Local energies of the spin-1 Heisenberg comb

Each cell n ∈ ℤ has spins aₙ and bₙ of length 1 (ħ = 1), and

H = Σₙ [aₙ·aₙ₊₁ + 0.25 aₙ·bₙ].

Bound the ground-state energy per cell, e, by Barta's inequality with Jastrow functions.

Bounds are rounded outwards (lower ones down, upper ones and ⟨H⟩ up), but a fraction's decimal after ≈ is rounded to the nearest. Gaps come from the printed bounds.

Turning a₁, b₂, a₃, b₄, … by π about z leaves no positive off-diagonal element. The ground state is then nonnegative, so for any ψ > 0, e is an average of the local energy Hψ/ψ per cell over configurations, and at least its minimum. For spins of length s and z component m, put ψ = φ Π √binomial(2s, s + m). A step from m to m ± 1 then contributes s ∓ m in place of a square root. A pattern lists the sites in the order a₁, b₁, a₂, … and repeats. In patterns, +, 0 and − are m = 1, 0 and −1.

For φ = 1 the local energy is 1.25 on ++, 0.75 on +0, 0.25 on +−, −1.25 on 0+, −3.25 on ++−+, −3.5 on +0−+ and −3.75 on +−−+, and a search of all patterns finds nothing lower than −3.75.

For φ = Πₙ u^((aᶻₙ)² + (bᶻₙ)²), lowering aᶻₙ and raising aᶻₙ₊₁ multiplies φ by u^(−2aᶻₙ + 2aᶻₙ₊₁ + 2); lowering aᶻₙ and raising bᶻₙ, by u^(−2aᶻₙ + 2bᶻₙ + 2) (with the values before the move).

pattern | local energy | at u = 7/5
++ | 1.25 | 1.2500
+0 | 0.75 | 0.7500
+− | 0.75 − 0.5u⁻² | 0.4949
0+ | −0.25 − u² | −2.2100
00 | −1.25u² | −2.4500
+0−+ | −1.25 − 2.25u⁻² | −2.3980
+−−+ | −1.25 − 2.5u⁻² | −2.5255

Each piece of the local energy depends on at most three consecutive spins, so a configuration is a path through overlapping words, and the lowest is a cycle. The table shows a few, including the lowest from a search of them all, the pattern +−−+, so e ≥ −495/196 ≈ −2.5255.

For φ = Πₙ u^((aᶻₙ)²) v^((bᶻₙ)²) w^(bᶻₙaᶻₙ₊₁), lowering aᶻₙ and raising aᶻₙ₊₁ multiplies φ by u^(−2aᶻₙ + 2aᶻₙ₊₁ + 2) w^(−bᶻₙ₋₁ + bᶻₙ); lowering aᶻₙ and raising bᶻₙ, by u^(−2aᶻₙ + 1) v^(2bᶻₙ + 1) w^(−bᶻₙ₋₁ + aᶻₙ₊₁).

pattern | local energy | at u = 15/11, v = 10/9, w = 13/11
++ | 1.25 | 1.2500
+0 | 1 − 0.25u⁻¹vw | 0.7593
+− | 0.75 − 0.5u⁻¹v⁻¹w² | 0.2891
0+ | −0.25uv⁻¹w − u² | −2.2221
00 | −0.25uv − u² | −2.2383
++−0 | −0.875 − 2u⁻²w − 0.125u⁻¹v | −2.2480
++−− | −0.75 − 2u⁻²w² | −2.2522
+−−+ | −1.25 − 2u⁻²w⁻² − 0.5u⁻¹v⁻¹w⁻² | −2.25634
++−−+−−+ | −1 − 0.5(u⁻²w⁻² + u⁻²w²) − u⁻² − 0.125(u⁻¹v⁻¹w⁻² + u⁻¹v⁻¹) | −2.2474

With words of four spins, the search finds no cycle below the pattern +−−+, so e ≥ −2.2564.

For φ = Πₙ u^(aᶻₙbᶻₙ) v^(aᶻₙaᶻₙ₊₁) w^((bᶻₙ)²) t^(bᶻₙbᶻₙ₊₁), lowering aᶻₙ and raising aᶻₙ₊₁ multiplies φ by u^(−bᶻₙ + bᶻₙ₊₁) v^(−aᶻₙ₋₁ + aᶻₙ − aᶻₙ₊₁ + aᶻₙ₊₂ − 1); lowering aᶻₙ and raising bᶻₙ, by u^(aᶻₙ − bᶻₙ − 1) v^(−aᶻₙ₋₁ − aᶻₙ₊₁) w^(2bᶻₙ + 1) t^(bᶻₙ₋₁ + bᶻₙ₊₁).

pattern | local energy | at u = 6/7, v = 2/3, w = 7/6, t = 5/6
++ | 1.25 | 1.2500
+0 | 1 − 0.25v⁻²w | 0.3438
+− | 0.75 − 0.5uv⁻²w⁻¹t⁻² | −0.4402
0+ | −v⁻¹ − 0.25w⁻¹t⁻² | −1.8086
00 | −0.25u⁻¹w − v⁻¹ | −1.8403
+−−+ | −1.25 − 0.5uv²w⁻¹t² − 2u²v³ | −1.7988
++−0−−+0 | 0.125 − u⁻¹v⁻¹ − 0.125w | −1.7708
+00+−−0− | 0.0625 − 0.25(u⁻²v⁻¹ + u⁻¹v⁻¹ + v⁻¹ + uv⁻¹) − 0.0625(w⁻¹t⁻¹ + w⁻¹t + w) | −1.7637
+−0−0−0− | −0.8125 − 0.25v⁻² − 0.125(v⁻¹w⁻¹t⁻² + uw⁻¹t⁻²) − 0.0625w⁻¹t⁻² | −1.8158

With words of seven spins, the search finds no cycle below the pattern 00, so e ≥ −1.8403.

A matrix-product state of bond dimension 32 gives e ≤ −1.595. Each row below optimizes one factor for every product of z components of its type and of even degree. Distances count places in the order above. The factors printed above were simplified, so a row of the same type can do better. A gap is the distance to −1.595 as a fraction of |e| ≈ 1.595.

products | factors | e ≥ | gap | some lowest patterns | ⟨H⟩ in ψ | time
one site | 2 | −2.50001 | 57% | 00, +−−+ | −1.111 | 0.01 s
pairs, distance ≤ 1 | 4 | −2.246 | 41% | 00, ++−−, +−−+ | −1.106 | 0.01 s
pairs, distance ≤ 2 | 6 | −1.797 | 13% | 00, +−−+, ++−0−−+0 | −1.513 | 0.05 s
pairs, distance ≤ 3 | 8 | −1.775 | 11% | 00, ++−−, +−−+ | −1.520 | 0.3 s
degree ≤ 4, distance ≤ 1 | 6 | −2.244 | 41% | ++−−, +0−0, +−−+ | −1.108 | 0.03 s
degree ≤ 4, distance ≤ 2 | 16 | −1.770 | 11% | +0−+, +0−0, +−−+ | −1.522 | 0.2 s

So local energies and that state give −1.770 ≤ e ≤ −1.595. The lower bound comes from the optimized factors of the row “degree ≤ 4, distance ≤ 2”, by a separate certificate that is not printed. For comparison, locally translation-invariant density matrices on seven spins give e ≥ −1.654 (0.7 s), a gap of 0.059, which is 3.0 times narrower than the 0.175 of local energies. Altogether, with those density matrices, −1.654 ≤ e ≤ −1.595.